Lower bounds from smaller clusters, for a negative biexciton with hole mass 1 and electron mass 1 in a plane

Five point charges move in a continuous plane, with H = Σ pᵢ²/2mᵢ + Σᵢ<ⱼ qᵢqⱼ/rᵢⱼ and ħ = 1. Particles 1 to 5 have charges +1, +1, −1, −1, −1 and masses 1, 1, 1, 1, 1. E is the bottom of the spectrum, at zero total momentum. No exclusion principle is imposed, as if identical particles were bosons or all had different internal states. Labels such as 13 name groups of particles. Bound E by splitting H.

Bounds are rounded outwards (lower ones down, upper ones up). Gaps, and percentages of them, come from the printed numbers.

If H is split into pieces, E is at least the sum of their ground energies. An attraction −g/r with kinetic energy νk²/2, where the momentum k is conjugate to the separation, has the ground energy −2g²/ν. An isolated pair has ν = 1/mᵢ + 1/mⱼ:
attracting pairs | g | ν | energy alone
13, 14, 15, 23, 24, 25 | 1 | 2 | −1

Drop the repulsions (12, 34, 35, 45) and divide each particle's kinetic energy equally among its attractions. Rounded down, the pairs get ν₁₃ = ν₁₄ = ν₁₅ = ν₂₃ = ν₂₄ = ν₂₅ = 5/6, so E ≥ −2[6 × 1/(5/6)] = −14.4000. Tuning the shares was found to gain under 1%.

At zero total momentum p₁ can be eliminated, and any combination Σcₙpₙ with cⱼ − cᵢ = 1 (and c₁ = 0) is conjugate to the separation of i and j. A semidefinite program picks
k₁₃ = 0.51p₂ + p₃ + 0.376p₄ + 0.376p₅, ν₁₃ = 1.281
k₁₄ = 0.51p₂ + 0.376p₃ + p₄ + 0.376p₅, ν₁₄ = 1.281
k₁₅ = 0.51p₂ + 0.376p₃ + 0.376p₄ + p₅, ν₁₅ = 1.281
k₂₃ = −0.51p₂ + 0.49p₃ − 0.134p₄ − 0.134p₅, ν₂₃ = 1.281
k₂₄ = −0.51p₂ − 0.134p₃ + 0.49p₄ − 0.134p₅, ν₂₄ = 1.281
k₂₅ = −0.51p₂ − 0.134p₃ − 0.134p₄ + 0.49p₅, ν₂₅ = 1.281
To three decimals, Σνk² is 1.999p₂² + 1.997p₃² + 1.997p₄² + 1.997p₅² + 1.999p₂·p₃ + 1.999p₂·p₄ + 1.999p₂·p₅ + 1.998p₃·p₄ + 1.998p₃·p₅ + 1.998p₄·p₅, and twice the kinetic energy is 2p₂² + 2p₃² + 2p₄² + 2p₅² + 2p₂·p₃ + 2p₂·p₄ + 2p₂·p₅ + 2p₃·p₄ + 2p₃·p₅ + 2p₄·p₅. Unrounded, the latter minus the former is positive semidefinite. So E ≥ −2[6 × 1/1.281] ≥ −9.3677.

A triple can also keep part of a repulsion. Each takes a positive part of the kinetic form, which fixes its three ν (rounded here, with their shares of the isolated values; the rest of each is spent in triples that lack that pair). Its energy is at least inf (hφ)/φ for its Hamiltonian h and any φ > 0 (Barta). Here log φ is a polynomial of 255 terms in compactified distances, and Bernstein expansions verify the infimum. With optimized shares:
134 (and likewise 135, 145, 234, 235, 245): potential −0.365/r₁₃ − 0.365/r₁₄ + 0.5/r₃₄, with ν₁₃ = 0.5950 (30%), ν₁₄ = 0.5950 (30%), ν₃₄ = 0.0986 (4.9%). Its pair 13 alone would have −0.4478, and the triple is above −0.45254.
123 (and likewise 124, 125): potential −0.27/r₁₃ − 0.27/r₂₃ + (1/3)/r₁₂, with ν₁₃ = 0.5084 (25%), ν₂₃ = 0.5084 (25%), ν₁₂ = 0.0328 (1.6%). Its pair 13 alone would have −0.2868, and the triple is above −0.32006.
So E ≥ −6 × 0.45254 − 3 × 0.32006 ≥ −3.6755.

From above, 300 correlated Gaussians give E ≤ −2.4736, in ball arithmetic. Relative to that energy:
pieces | E ≥ | gap | seconds
pairs, equal shares | −14.4000 | 482% | –
pairs, mixed momenta | −9.3677 | 279% | 0.02
triples | −3.6755 | 49% | 50
Thus −3.6755 ≤ E ≤ −2.4736, from the row for triples. Triples close 83% of the gap that pairs leave.

The rest is uncertified. The triples' own trial energies add up to −3.6418, so up to about 2.8% of their gap comes from bounding them, and the rest from the splitting. With the repulsions dropped, the best triples would give about −8.94. In the Gaussian state the repulsion is 0.903 (12) and 2.20 (34, 35, 45), or 45% of the pairs' gap of 6.8941. Each triple's mean in that state exceeds its bound. The last column is the loss, relative to |E|, of the best splitting without that triple and its copies.
triple | mean | excess, over all copies | loss without it
134 (×6) | −0.31007 | 0.85482 | 128%
123 (×3) | −0.20440 | 0.34698 | 35%

The relaxations' optimal ⟨1/r⟩, beside the Gaussian state's:
pairs | coupling | pairs' optimum | triples' optimum | Gaussians
12 | +1 | dropped | 0.66 | 0.903
13, 14, 15, 23, 24, 25 | −1 | 3.12 | 1.6 | 1.34
34, 35, 45 | +1 | dropped | 0.52 | 0.734